Casimir inequalities for a spin-½ Heisenberg strip with five sites and three triangles per cell

Each cell n ∈ ℤ has spins aₙ, bₙ, cₙ, dₙ and fₙ of length ½ (ħ = 1), and

H = Σₙ [aₙ·bₙ + aₙ·cₙ + bₙ·dₙ + cₙ·dₙ + 2 (aₙ·dₙ + dₙ·aₙ₊₁) + dₙ·fₙ + fₙ·aₙ₊₁].

Bound the ground-state energy per cell, e, in exact rationals by adding angular momenta.

Bounds and percentage ranges are rounded outwards (lower ends down, upper ends up), but a fraction's decimal after ≈ is rounded to the nearest. The gap and percentages come from the printed bounds.

Averaged over n, let x = ⟨aₙ·bₙ + aₙ·cₙ + bₙ·dₙ + cₙ·dₙ⟩/4, y = ⟨aₙ·dₙ⟩, z = ⟨dₙ·fₙ + fₙ·aₙ₊₁⟩/2 and u = ⟨dₙ·aₙ₊₁⟩, so that e = 4x + 2y + 2z + 2u. A block here is two groups of spins, with one coupling inside each and one between them. The pairs in a group of total length A add up to [A(A + 1) − Σs(s + 1)]/2, and groups of lengths A ≥ B have a scalar product in [−B(A + 1), AB]. A block's lowest level, averaged over its images under the lattice's symmetries, is a linear inequality on the means, and a linear program combines these.

Single bonds give x ≥ −3/4, y ≥ −3/4, z ≥ −3/4 and u ≥ −3/4, so e ≥ −3 − 3/2 − 3/2 − 3/2 = −15/2 = −7.5.

Blocks of three spins:
- (a₁ + b₁ + d₁)² ≥ 3/4 (spin ½ or more) puts its three pairs' sum at or above (3/4 − 3×3/4)/2, so 2x + y ≥ −3/4 (the last optimum had −9/4).
- (d₁ + f₁ + a₂)² ≥ 3/4 (spin ½ or more) puts its three pairs' sum at or above (3/4 − 3×3/4)/2, so 2z + u ≥ −3/4 (was −9/4).
Then e = 2(2x + y) + (2z + u) + u ≥ −3/2 − 3/4 − 3/4 = −3. An optimal point is x = −1/4, y = −1/4, z = 0, u = −3/4. Such blocks of four, five or six gain nothing in x, y, z and u alone.

Bring in the uncoupled p = ⟨aₙ·aₙ₊₁ + dₙ·dₙ₊₁⟩/2, which must cancel in the end:
- With a₁ + d₁ of length 0 or 1, 2 (a₁ + d₁)·(b₁ + c₁ + a₂) + 5 a₁·d₁ is at least 0 − 15/4 = −15/4 or −5 + 5/4 = −15/4, so 8x + 5y + 2u + 2p ≥ −15/4.
- With d₁ + a₂ of length 0 or 1, −2 a₁·(d₁ + a₂) + d₁·a₂ is at least 0 − 3/4 = −3/4 or −1 + 1/4 = −3/4, so −2y + u − 2p ≥ −3/4.
- a₁·a₂ ≤ ½×½, so p ≤ 1/4.
Then e = (2/5)(2x + y) + (2/5)(8x + 5y + 2u + 2p) + (1/5)(−2y + u − 2p) + (2z + u) − (2/5)p ≥ −3/10 − 3/2 − 3/20 − 3/4 − 1/10 = −14/5 = −2.8. An optimal point is x = −3/10, y = −3/20, z = −1/10, u = −11/20, p = 1/4.

Bring in the uncoupled q = ⟨bₙ·cₙ⟩ and r = ⟨bₙ·aₙ₊₁ + cₙ·aₙ₊₁ + dₙ·bₙ₊₁ + dₙ·cₙ₊₁⟩/4, which must cancel in the end:
- With a₁ + b₁ + c₁ + a₂ of length 0, 1 or 2, 4 d₁·(a₁ + b₁ + c₁ + a₂) + a₁·b₁ + a₁·c₁ + a₁·a₂ + b₁·c₁ + b₁·a₂ + c₁·a₂ is at least 0 − 3/2 = −3/2, −4 − 1/2 = −9/2 or −6 + 3/2 = −9/2, so 10x + 4y + 4u + p + q + 2r ≥ −9/2.
- With a₁ + b₁ of length 0 or 1, −2 a₂·(a₁ + b₁) + a₁·b₁ is at least 0 − 3/4 = −3/4 or −1 + 1/4 = −3/4, so x − 2p − 2r ≥ −3/4.
- b₁·c₁ ≤ ½×½, so q ≤ 1/4.
Then e = (5/14)(2x + y) + (3/14)(8x + 5y + 2u + 2p) + (1/7)(10x + 4y + 4u + p + q + 2r) + (1/7)(x − 2p − 2r) + (2z + u) − (2/7)p − (1/7)q ≥ −15/56 − 45/56 − 9/14 − 3/28 − 3/4 − 1/14 − 1/28 = −75/28 ≈ −2.6786. An optimal point is x = −5/28, y = −11/28, z = −9/56, u = −3/7, p = 1/4, q = 1/4, r = 1/28.

All two-group blocks of up to six among seven consecutive spins (ordered a₁, b₁, c₁, d₁, f₁, a₂, …), with 14 unknowns, stay at −75/28. The uncoupled p, q and r were picked with hindsight, by trying subsets of the means in this program's certificate.

From above, take products of blocks in which two groups at full length are coupled to their least total spin. The projection theorem gives the moments, and a bond between blocks has their product. Periods of 1 and 2 cells were searched.
- Single spins, repeated every cell: point a₁, b₁, c₁, f₁ up and d₁ down. Then x = (2×1/4 − 2×1/4)/4 = 0, y = −1/4, z = (−1/4 + 1/4)/2 = 0 and u = −1/4, so e ≤ −1.
- Pairs, repeated every cell: couple d₁ with a₂ to a singlet, so that ⟨d₁·a₂⟩ = −3/4; point b₁, c₁, f₁ up. Then x = 0, y = 0, z = 0 and u = −3/4, so e ≤ −3/2 = −1.5.
- Up to five spins, repeated every cell: couple c₁ + a₂ (spin 1) with d₁ + b₂ (spin 1) to a singlet, so that, for example, ⟨c₁·d₁⟩ = −1/2; point f₁ up. Then x = (−2×1/2 + 2×0)/4 = −1/4, y = 0, z = 0 and u = −1/2, so e ≤ −2.

Numerically, weighted clusters of 13 spins certify e ≥ −2.287 (1 s for the best cluster tried), and a matrix-product state of bond dimension 32 certifies e ≤ −2.253 (0.6 s). The gap between the rational bounds −75/28 and −2 is 0.679, about 30% of |e| ≈ 2.253. By the numerical bounds, the rational lower bound's own error is 57 to 63% of that gap.

The matrix-product state has x = −0.289, y = −0.004, z = −0.088, u = −0.457, p = 0.027, q = 0.250 and r = 0.125 (uncertified). Its excess over −75/28 is the sum of each inequality's slack times its multiplier:

inequality | slack | multiplier | product
2x + y ≥ −3/4 | 0.168 | 5/14 | 0.060
8x + 5y + 2u + 2p ≥ −15/4 | 0.558 | 3/14 | 0.120
10x + 4y + 4u + p + q + 2r ≥ −9/2 | 0.293 | 1/7 | 0.042
x − 2p − 2r ≥ −3/4 | 0.157 | 1/7 | 0.022
2z + u ≥ −3/4 | 0.117 | 1 | 0.117
p ≤ 1/4 | 0.223 | 2/7 | 0.064
q ≤ 1/4 | 0.000 | 1/7 | 0.000

These products, from the rounded means, add up to 0.425.

With coupling J on the y and u bonds, e = 4x + Jy + 2z + Ju. Keep to coupled pairs. Other blocks then matter too:
- a₁·(b₁ + c₁) ≥ −½×(1 + 1), so x ≥ −1/2.
- d₁·(b₁ + c₁ + f₁) ≥ −½×(3/2 + 1), so 2x + z ≥ −5/4.
- d₁·(b₁ + c₁ + a₂) ≥ −½×(3/2 + 1), so 2x + u ≥ −5/4.
- d₁·(a₁ + a₂) ≥ −½×(1 + 1), so y + u ≥ −1.

J | optimal x, y, z, u | e ≥
0 to 3/2 | −1/2, 1/4, −1/4, −1/4 | −5/2
3/2 to 4 | −1/4, −1/4, 0, −3/4 | −1 − J